Certified correlations of the spin-½ compass comb with a field along x

Each cell n ∈ ℤ has spins aₙ and bₙ of length ½ (ħ = 1), and

H = Σₙ [aˣₙaˣₙ₊₁ + 1.5 aᶻₙbᶻₙ − aˣₙ − bˣₙ].

Bound the mean of O = aˣₙaˣₙ₊₁, averaged over n, in every ground state, and then other correlations.

Bounds are rounded outwards (lower ones down, upper ones up). Widths come from the printed bounds.

The spectrum of O runs from −0.25 to 0.25. A matrix-product state of bond dimension χ = 4 has energy at most U = −0.868713 per cell. A ground state of H is a trial state for H + tΣₙO, so if that operator's energy is at least L(t), then t⟨O⟩ ≥ L(t) − U.

For t = 0.25, that operator is the sum of the translates of

K = 1.25 aˣ₁aˣ₂ + 1.5 aᶻ₁bᶻ₁ − 0.525 aˣ₁ − 0.475 aˣ₂ − bˣ₁.

The lowest of the 8 levels of K is −(19 + 2√709)/80 ≈ −0.9032. So ⟨O⟩ ≥ (−0.904 + 0.868713)/0.25 ≥ −0.142.

For t = −0.25, take

K = 0.75 aˣ₁aˣ₂ + 1.5 aᶻ₁bᶻ₁ − 0.66 aˣ₁ − 0.34 aˣ₂ − bˣ₁.

The lowest of the 8 levels of K is −0.9144. So ⟨O⟩ ≤ (−0.915 + 0.868713)/(−0.25) ≤ 0.186.

Averaged over translations, any state's density matrix on the consecutive sites a₁, b₁, a₂, b₂, a₃, b₃, a₄ (written a₁…a₄) has equal marginals on its first and last five spins. Minimizing the energy over all such matrices, at round values of t picked with hindsight from the optimization below, gives:

t | L(t) | ⟨O⟩
−0.02 | −0.872127 | ≤ 0.1707
−0.01 | −0.870417 | ≤ 0.1704
−0.005 | −0.869566 | ≤ 0.1706
0.005 | −0.867869 | ≥ 0.1688
0.01 | −0.867023 | ≥ 0.1690
0.02 | −0.865339 | ≥ 0.1687

With t optimized for each side, and shown rounded, the interval closes as follows. Each row rests on separate certificates, which are not printed. Widths are fractions of the operator's spectral range.

best cluster tried of each length, by L(0) | L(0) | best t (lower, upper) | ⟨O⟩ | width | time
a₁b₁a₂ | −0.8699 | 0.0588, −0.163 | 0.143 to 0.180 | 7.4% | 0.04 s
a₁…b₂ | −0.8699 | 0.088, −0.163 | 0.147 to 0.180 | 6.6% | 0.05 s
a₁…a₃ | −0.868770 | 0.035, −0.036 | 0.1662 to 0.1725 | 1.3% | 0.09 s
b₁…a₄ | −0.868718 | 0.010, −0.0106 | 0.1687 to 0.1706 | 0.38% | 0.3 s
a₁…a₄ | −0.868716 | 0.0077, −0.0078 | 0.1690 to 0.1704 | 0.28% | 2 s

Without any U, a₁…a₄ allows −0.25 to 0.25; with U = −0.812 (χ = 1), −0.238 to 0.242.

The same method bounds other means. The last two columns, from the density matrix that gives L(0) and from the trial state, are uncertified.

operator | spectral range | proved on a₁…a₄ | width | at L(0) | trial state
aˣₙaˣₙ₊₁ | 0.5 | 0.1690 to 0.1704 | 0.28% | 0.1697 | 0.1697
aᶻₙbᶻₙ | 0.5 | −0.1386 to −0.1374 | 0.24% | −0.1380 | −0.1380
aˣₙ | 1 | 0.4149 to 0.4165 | 0.16% | 0.4157 | 0.4157
aˣₙbˣₙ | 0.5 | 0.24997 to 0.25 | 0.0060% | 0.25000 | 0.25000
aʸₙbʸₙ | 0.5 | 0.1374 to 0.1386 | 0.24% | 0.1380 | 0.1380
bᶻₙaᶻₙ₊₁ | 0.5 | −0.0009 to 0.0009 | 0.36% | 0.0000 | 0.0000
bʸₙaʸₙ₊₁ | 0.5 | −0.0007 to 0.0007 | 0.28% | 0.0000 | 0.0000
bˣₙaˣₙ₊₂ | 0.5 | 0.1725 to 0.1739 | 0.28% | 0.1732 | 0.1730

These averages over n have consequences. The term aˣₙaˣₙ₊₁ has a positive mean energy, at least 0.169. The signs of ⟨bᶻₙaᶻₙ₊₁⟩ and ⟨bʸₙaʸₙ₊₁⟩ stay open.